Gap of an Ising-like XXZ ferromagnet on the body-centred cubic lattice

Spins ½ sit on the body-centred cubic lattice (each site has 8 neighbours). H sums a term h over the bonds: P + 2Q, where P projects on |↑↑⟩ − |↓↓⟩ and Q on the singlet. Bound the least nonzero level Δ in the limit of large tori.

All bounds are rounded outwards (lower ones down, upper ones up). The percentage width comes from the printed bounds.

In Pauli matrices, h = 3/4 − (3/4)XX′ − (1/4)YY′ − (1/4)ZZ′. The two uniform products of |↑⟩ ± |↓⟩ have zero energy, and overlap by 0 per site.

Upper bounds. Call one ground state's spin 0 and the orthogonal spin 1. Then h gives 01 the energy 3/2, with amplitude −1/2 for 01 ↔ 10. Waves of a few flips become orthogonal to both ground states on large tori. One flip spread evenly over all sites costs 8 × 1 = 8.

Lower bounds come from H² ≥ γH. In H², products of disjoint bonds are ≥ 0, and adjacent ones obey {h,h′} ≥ −c(h + h′), with c set by the worse parity sector of three spins:
on ↑↑↑, ↓↓↑, ↓↑↓, ↑↓↓: h + h′ = [[2,−1,0,−1], [−1,3,−2,0], [0,−2,4,−2], [−1,0,−2,3]]/2, {h,h′} = [[2,−3,4,−3], [−3,4,−6,5], [4,−6,8,−6], [−3,5,−6,4]]/4, c = 1/6
Also h ≤ h² ≤ 2h. So each bond is left with γ = 1 − 14 × 1/6 ≈ −1.3, which proves nothing.

Knabe's argument squares the star of bonds at each site, which counts each adjacent pair once and each h² twice. The star of 8 has gap ≥ 1.312. Then each bond is left with γ = 1.312 + 1.312 − 2, and Δ ≥ 0.624.
The squares of bonds have gap 2. Square each instead, with weight 1/3 so that no product is overcounted, correct the count of h², and pay c for the adjacent pairs left over. Then each bond is left with γ = 4 × 2 − 6 − 6 × 1/6, and Δ ≥ 1.

A semidefinite program instead splits H² − γH, sharing out its nearby products and each P and Q among clusters so that every cluster's operator is ≥ 0:
clusters added | shapes so far | unknown weights | Δ ≥ | seconds
three connected sites | 3 | 6 | fails (≈ −0.67) | 0.01
a site with its neighbours and all their mutual bonds | 4 | 11 | 1.32 | 2
loops of 4 sites | 6 | 20 | 7.62 | 3
all connected sets of 4 | 16 | 89 | 7.99998 | 3

So 7.99998 ≤ Δ ≤ 8, a width of under 0.001% of the upper bound.